Adsorbed layer on the checkerboard lattice, with V₁, V₂, V₂′, W₁ and W₂

The infinite checkerboard lattice consists of the integer points (x, y) with x + y odd, with metric R² = x² + y². Only symmetries that also keep the grid of points with x and y both even count. Each site has an occupation n = 0 or 1, and H = Σ V nᵢnⱼ + Σ W nᵢnⱼnₖ, counting each pair once, with couplings labelled by symmetry class. The particles model adatoms on the bridge sites of an fcc(100) face, ignoring any lower symmetry of the substrate. W₁ acts on every image of the right triangle (−1,0), (1,0), (0,1) (2 per site). W₂ acts on every image of the right triangle (1,0), (0,1), (2,1) (2 per site).

class | R² | example | pairs per site
1 | 2 | (1,0) to (0,1) | 2
2 | 4 | (−1,0) to (1,0) | 1
2′ | 4 | (0,1) to (2,1) | 1

Bound the least energy per site E₀ at each coverage θ from 0 to 1, for (V₁, V₂, V₂′, W₁, W₂) = (8, 1, −4, 1, 1), (20, −7, 6, −6, 8), (20, −7, 1, 4, 2), (5, −1, 1, 2, −2), (6, 2, −3, −2, −1), (5, 1, 1, 2, −2), (8, 4, 3, −2, −1), (8, 3, 6, −1, −1), (12, 7, 2, −4, 1) and (20, 13, 18, −7, −3).

With spatial averages θ = ⟨n⟩, P = ⟨nᵢnⱼ⟩ and T = ⟨nᵢnⱼnₖ⟩, the energy per site is E = 2V₁P₁ + V₂P₂ + V₂′P₂′ + 2W₁T₁ + 2W₂T₂. An inequality that holds in every state of a small cluster can be averaged over all the cluster's symmetry images. That makes it a linear constraint on these moments in any configuration, periodic or not. Below, a, b, c, … are the values on a cluster's sites, in order, and brackets give the classes of their pairs. Coexisting domains of two structures attain the chord between their points (θ, E). Kanamori's method proves a chord to be E₀ by writing E minus the chord as a sum of nonnegative terms.

For (8, 1, −4, 1, 1), E = 16P₁ + P₂ − 4P₂′ + 2T₁ + 2T₂. A search of periodic cells suggests these structures, with moments (θ, P₁, P₂, P₂′, T₁, T₂):
I: the empty lattice; (0, 0, 0, 0, 0, 0); E = 0
II: particles only where y ≡ 1 mod 4 (4-site cell); (1/4, 0, 0, 1/4, 0, 0); E = −1
III: particles only where x ≡ 0 mod 2 (2-site cell); (1/2, 0, 1/2, 1/2, 0, 0); E = −3/2
IV: vacancies only where y ≡ 1 mod 4 (4-site cell); (3/4, 1/2, 1/2, 3/4, 1/4, 1/2); E = 7
V: the full lattice; (1, 1, 1, 1, 1, 1); E = 17

On the pair a (0,1), b (2,1) [in class 2′], L₁ = ⟨b(1−a)⟩ = θ − P₂′ ≥ 0.
Chord I–II is exact, as E + 4θ = 4L₁ + 16P₁ + P₂ + 2T₁ + 2T₂ ≥ 0.
On the square a (0,−1), b (−1,0), c (1,0), d (0,1) [ab, ac, bd, cd in class 1; ad, bc in 2], the integer N = a+b+c+d has ⟨N⟩ = 4θ and ⟨N²⟩ = 4θ + 8P₁ + 4P₂, so (N−1)(N−2) ≥ 0 gives L₂ = 1 − 4θ + 4P₁ + 2P₂ ≥ 0.
Chord II–III is exact, as E − (−2θ − 1/2) = 4L₁ + (1/2)L₂ + 14P₁ + 2T₁ + 2T₂ ≥ 0.
On (1,0), (0,1) [in class 1], L₃ = ⟨(1−a)(1−b)⟩ = 1 − 2θ + P₁ ≥ 0.
On (−1,0), (1,0), (0,1) [ac, bc in 1; ab in 2; abc in T₁], ⟨a(1−b)(1−c) + b(1−a)(1−c)⟩ = 2θ − 2P₁ − 2P₂ + 2T₁, so L₄ = θ − P₁ − P₂ + T₁ ≥ 0.
On (1,0), (0,1), (2,1) [ab, ac in 1; bc in 2′; abc in T₂], ⟨b(1−a)(1−c) + c(1−a)(1−b)⟩ = 2θ − 2P₁ − 2P₂′ + 2T₂, so L₅ = θ − P₁ − P₂′ + T₂ ≥ 0.
On the sites of L₂, N = a+b+c+d has ⟨N⟩ = 4θ and ⟨N²⟩ = 4θ + 8P₁ + 4P₂, so (N−2)(N−3) ≥ 0 gives L₆ = 3 − 8θ + 4P₁ + 2P₂ ≥ 0.
Chord III–IV is exact, as E − (34θ − 37/2) = 2L₁ + 14L₃ + 2L₄ + 2L₅ + (3/2)L₆ ≥ 0.
On (−1,0), (1,0) [in class 2], L₇ = ⟨(1−a)(1−b)⟩ = 1 − 2θ + P₂ ≥ 0.
Chord IV–V is exact, as E − (40θ − 23) = 2L₁ + 20L₃ + 2L₄ + 2L₅ + 3L₇ ≥ 0.

So at chemical potential μ the ground state has θ = 1/4 for −4 < μ < −2, θ = 1/2 for −2 < μ < 34 and θ = 3/4 for 34 < μ < 40. A linear program at fixed θ also bounds E₀, starting from the range that the one-site moment leaves each term alone (Fréchet's inequalities). The table gives its bound at the θ of II, III and IV as larger clusters are admitted, and the worst gap there, relative to the 21/4 by which III beats a random arrangement with the same θ, which has E = 15/4.

θ | 1/4 | 1/2 | 3/4 | gap
each term alone (Fréchet) | −1 | −2 | 13/2 | 9.5%
plus L on ≤ 3 sites | −1 | −2 | 7 | 9.5%
plus L on ≤ 4 sites | −1 | −3/2 | 7 | 0

For (20, −7, 6, −6, 8), E = 40P₁ − 7P₂ + 6P₂′ − 12T₁ + 16T₂. The candidates are:
I: θ = 0, E = 0
VI: particles only where y ≡ 0 mod 4 (4-site cell); (1/4, 0, 1/4, 0, 0, 0); E = −7/4
III: θ = 1/2, E = −1/2
VII: vacancies only where y ≡ 0 mod 4 (4-site cell); (3/4, 1/2, 3/4, 1/2, 1/2, 1/4); E = 63/4
V: θ = 1, E = 43

On (−1,0), (1,0), (0,1) [ac, bc in class 1; abc in T₁], ⟨ac(1−b) + bc(1−a)⟩ = 2P₁ − 2T₁, so L₈ = P₁ − T₁ ≥ 0.
Chord I–VI is exact, as E + 7θ = 7L₄ + 19L₈ + 28P₁ + 6P₂′ + 16T₂ ≥ 0.
On the square a (1,0), b (0,1), c (2,1), d (1,2) [ab, ac, bd, cd in 1; ad, bc in 2′], N = a+b+c+d has ⟨N⟩ = 4θ and ⟨N²⟩ = 4θ + 8P₁ + 4P₂′, so (N−1)(N−2) ≥ 0 gives L₉ = 1 − 4θ + 4P₁ + 2P₂′ ≥ 0.
Chord VI–III is exact, as E − (5θ − 3) = 7L₄ + 19L₈ + 3L₉ + 16P₁ + 16T₂ ≥ 0.
On the sites of L₉, N = a+b+c+d has ⟨N⟩ = 4θ and ⟨N²⟩ = 4θ + 8P₁ + 4P₂′, so (N−2)(N−3) ≥ 0 gives L₁₀ = 3 − 8θ + 4P₁ + 2P₂′ ≥ 0.
Chord III–VII is exact, as E − (65θ − 33) = 7L₄ + 16L₅ + 19L₈ + 11L₁₀ ≥ 0.
On the sites of L₁, L₁₁ = ⟨(1−a)(1−b)⟩ = 1 − 2θ + P₂′ ≥ 0.
Chord VII–V is exact, as E − (109θ − 66) = 44L₃ + 7L₄ + 16L₅ + 19L₈ + 22L₁₁ ≥ 0.
So θ = 1/4 for −7 < μ < 5, θ = 1/2 for 5 < μ < 65 and θ = 3/4 for 65 < μ < 109. At θ = 1/2 the linear program's bound, with Fréchet's inequalities always kept, drops from −1/2 to −13/2 without L₈. No other single L matters there.

For (20, −7, 1, 4, 2), E = 40P₁ − 7P₂ + P₂′ + 8T₁ + 4T₂. The candidates are:
I: θ = 0, E = 0
VI: θ = 1/4, E = −7/4
III: θ = 1/2, E = −3
VIII: vacancies only at (0,1), with periods (2,2), (2,−2) (4-site √2×√2 cell); (3/4, 1/2, 1/2, 1/2, 1/4, 1/4); E = 20
V: θ = 1, E = 46

Chord I–VI is exact, as E + 7θ = 7L₄ + 47P₁ + P₂′ + T₁ + 4T₂ ≥ 0.
Chord VI–III is exact, as E − (−5θ − 1/2) = 7L₄ + (1/2)L₉ + 45P₁ + T₁ + 4T₂ ≥ 0.
Chord III–VIII is exact, as E − (92θ − 49) = 40L₃ + 8L₄ + 4L₅ + (1/2)L₆ + (5/2)L₁₀ ≥ 0.
Chord VIII–V is exact, as E − (104θ − 58) = 52L₃ + 8L₄ + 4L₅ + L₇ + 5L₁₁ ≥ 0.
So θ = 1/4 for −7 < μ < −5, θ = 1/2 for −5 < μ < 92 and θ = 3/4 for 92 < μ < 104.

For (5, −1, 1, 2, −2), E = 10P₁ − P₂ + P₂′ + 4T₁ − 4T₂. The candidates are:
I: θ = 0, E = 0
VI: θ = 1/4, E = −1/4
III: θ = 1/2, E = 0
IV: θ = 3/4, E = 17/4
V: θ = 1, E = 10

On (1,0), (0,1), (2,1) [ab, ac in class 1; abc in T₂], ⟨ab(1−c) + ac(1−b)⟩ = 2P₁ − 2T₂, so L₁₂ = P₁ − T₂ ≥ 0.
Chord I–VI is exact, as E + θ = L₄ + 4L₁₂ + 7P₁ + P₂′ + 3T₁ ≥ 0.
Chord VI–III is exact, as E − (θ − 1/2) = L₄ + (1/2)L₉ + 4L₁₂ + 5P₁ + 3T₁ ≥ 0.
On the sites of L₅, L₁₃ = ⟨(1−a)(1−b)(1−c)⟩ = 1 − 3θ + 2P₁ + P₂′ − T₂ ≥ 0.
Chord III–IV is exact, as E − (17θ − 17/2) = 3L₃ + 4L₄ + (3/2)L₆ + 3L₁₂ + L₁₃ ≥ 0.
Chord IV–V is exact, as E − (23θ − 13) = 9L₃ + 4L₄ + 3L₇ + 3L₁₂ + L₁₃ ≥ 0.
So θ = 1/4 for −1 < μ < 1, θ = 1/2 for 1 < μ < 17 and θ = 3/4 for 17 < μ < 23.

For (6, 2, −3, −2, −1), E = 12P₁ + 2P₂ − 3P₂′ − 4T₁ − 2T₂. The candidates are:
I: θ = 0, E = 0
II: θ = 1/4, E = −3/4
III: θ = 1/2, E = −1/2
V: θ = 1, E = 5

Chord I–II is exact, as E + 3θ = 3L₁ + 4L₈ + 2L₁₂ + 6P₁ + 2P₂ ≥ 0.
Chord II–III is exact, as E − (θ − 1) = 3L₁ + L₂ + 4L₈ + 2L₁₂ + 2P₁ ≥ 0.
On the sites of L₄, L₁₄ = ⟨(1−a)(1−b)(1−c)⟩ = 1 − 3θ + 2P₁ + P₂ − T₁ ≥ 0.
Chord III–V is exact, as E − (11θ − 6) = 3L₁ + 4L₃ + 2L₈ + 2L₁₂ + 2L₁₄ ≥ 0.
So θ = 1/4 for −3 < μ < 1 and θ = 1/2 for 1 < μ < 11.

For (5, 1, 1, 2, −2), E = 10P₁ + P₂ + P₂′ + 4T₁ − 4T₂. The candidates are:
I: θ = 0, E = 0
IX: particles only at (1,0), with periods (2,2), (2,−2) (4-site √2×√2 cell); (1/4, 0, 0, 0, 0, 0); E = 0
III: θ = 1/2, E = 1
IV: θ = 3/4, E = 21/4
V: θ = 1, E = 12

Chord I–IX is exact, as E = 4L₁₂ + 6P₁ + P₂ + P₂′ + 4T₁ ≥ 0.
Chord IX–III is exact, as E − (4θ − 1) = (1/2)L₂ + (1/2)L₉ + 4L₁₂ + 2P₁ + 4T₁ ≥ 0.
On the square a (0,−1), b (−1,0), c (1,0), d (0,1), add these lines, whose means follow the arrows:
  a + b + c + d → 4θ
  −2(ab + ac + bd + cd) → −8P₁
  −2(ad + bc) → −4P₂
  3(abc + abd + acd + bcd) → 12T₁
Over 2⁴ states the least sum is 0, so L₁₅ = θ − 2P₁ − P₂ + 3T₁ ≥ 0.
Chord III–IV is exact, as E − (17θ − 15/2) = 3L₃ + (7/6)L₆ + 3L₁₂ + L₁₃ + (4/3)L₁₅ ≥ 0.
Chord IV–V is exact, as E − (27θ − 15) = 9L₃ + 4L₄ + 5L₇ + 3L₁₂ + L₁₃ ≥ 0.
So θ = 1/4 for 0 < μ < 4, θ = 1/2 for 4 < μ < 17 and θ = 3/4 for 17 < μ < 27.

For (8, 4, 3, −2, −1), E = 16P₁ + 4P₂ + 3P₂′ − 4T₁ − 2T₂. The candidates are:
I: θ = 0, E = 0
IX: θ = 1/4, E = 0
III: θ = 1/2, E = 7/2
VIII: θ = 3/4, E = 10
V: θ = 1, E = 17

Chord I–IX is exact, as E = 4L₈ + 2L₁₂ + 10P₁ + 4P₂ + 3P₂′ ≥ 0.
On the sites of L₁₅, add:
  −4(a + b + c + d) → −16θ
  4(ab + ac + bd + cd) → 16P₁
  4(ad + bc) → 8P₂
  −3(abc + abd + acd + bcd) → −12T₁
Over 2⁴ states the least sum is −4, so L₁₆ = 1 − 4θ + 4P₁ + 2P₂ − 3T₁ ≥ 0.
Chord IX–III is exact, as E − (14θ − 7/2) = (2/3)L₂ + (3/2)L₉ + 2L₁₂ + (4/3)L₁₆ ≥ 0.
Chord III–VIII is exact, as E − (26θ − 19/2) = 2L₃ + (1/2)L₁₀ + 2L₁₃ + 4L₁₄ ≥ 0.
Chord VIII–V is exact, as E − (28θ − 11) = 4L₃ + L₁₁ + 2L₁₃ + 4L₁₄ ≥ 0.
So θ = 1/4 for 0 < μ < 14, θ = 1/2 for 14 < μ < 26 and θ = 3/4 for 26 < μ < 28.

For (8, 3, 6, −1, −1), E = 16P₁ + 3P₂ + 6P₂′ − 2T₁ − 2T₂. The candidates are:
I: θ = 0, E = 0
IX: θ = 1/4, E = 0
X: particles only where x + y ≡ 1 mod 4 (4-site √2×√2 cell); (1/2, 1/4, 0, 0, 0, 0); E = 4
VIII: θ = 3/4, E = 23/2
V: θ = 1, E = 21

Chord I–IX is exact, as E = 2L₈ + 2L₁₂ + 12P₁ + 3P₂ + 6P₂′ ≥ 0.
On the square a (1,0), b (0,1), c (2,1), d (1,2), add:
  −4(a + b + c + d) → −16θ
  4(ab + ac + bd + cd) → 16P₁
  4(ad + bc) → 8P₂′
  −3(abc + abd + acd + bcd) → −12T₂
Over 2⁴ states the least sum is −4, so L₁₇ = 1 − 4θ + 4P₁ + 2P₂′ − 3T₂ ≥ 0.
Chord IX–X is exact, as E − (16θ − 4) = (7/3)L₉ + L₁₆ + (2/3)L₁₇ + P₂ + T₁ ≥ 0.
Chord X–VIII is exact, as E − (30θ − 11) = (1/2)L₆ + (3/2)L₁₀ + L₁₁ + 2L₁₃ + 2L₁₄ ≥ 0.
Chord VIII–V is exact, as E − (38θ − 17) = 8L₃ + L₇ + 4L₁₁ + 2L₁₃ + 2L₁₄ ≥ 0.
So θ = 1/4 for 0 < μ < 16, θ = 1/2 for 16 < μ < 30 and θ = 3/4 for 30 < μ < 38.

For (12, 7, 2, −4, 1), E = 24P₁ + 7P₂ + 2P₂′ − 8T₁ + 2T₂. The candidates are:
I: θ = 0, E = 0
IX: θ = 1/4, E = 0
III: θ = 1/2, E = 9/2
VII: θ = 3/4, E = 59/4
V: θ = 1, E = 27

Chord I–IX is exact, as E = 8L₈ + 16P₁ + 7P₂ + 2P₂′ + 2T₂ ≥ 0.
Chord IX–III is exact, as E − (18θ − 9/2) = (17/6)L₂ + 6L₈ + L₉ + (2/3)L₁₆ + 2T₂ ≥ 0.
Chord III–VII is exact, as E − (41θ − 16) = 4L₃ + 2L₅ + 2L₁₀ + 5L₁₄ + L₁₆ ≥ 0.
Chord VII–V is exact, as E − (49θ − 22) = 12L₃ + 2L₅ + 4L₁₁ + 5L₁₄ + L₁₆ ≥ 0.
So θ = 1/4 for 0 < μ < 18, θ = 1/2 for 18 < μ < 41 and θ = 3/4 for 41 < μ < 49.

For (20, 13, 18, −7, −3), E = 40P₁ + 13P₂ + 18P₂′ − 14T₁ − 6T₂. The candidates are:
I: θ = 0, E = 0
IX: θ = 1/4, E = 0
X: θ = 1/2, E = 10
VII: θ = 3/4, E = 121/4
V: θ = 1, E = 51

Chord I–IX is exact, as E = 14L₈ + 6L₁₂ + 20P₁ + 13P₂ + 18P₂′ ≥ 0.
Chord IX–X is exact, as E − (40θ − 10) = (10/3)L₉ + (14/3)L₁₆ + 2L₁₇ + (11/3)P₂ + (22/3)P₂′ ≥ 0.
Chord X–VII is exact, as E − (81θ − 61/2) = (1/2)L₁₀ + 11L₁₁ + 6L₁₃ + 11L₁₄ + L₁₆ ≥ 0.
Chord VII–V is exact, as E − (83θ − 32) = 2L₃ + 12L₁₁ + 6L₁₃ + 11L₁₄ + L₁₆ ≥ 0.
So θ = 1/4 for 0 < μ < 40, θ = 1/2 for 40 < μ < 81 and θ = 3/4 for 81 < μ < 83. At θ = 1/2 the linear program's bound drops from 10 to 39/4 without L₁₆. No other single L matters there.

The searches whose results were kept took 0.6 s.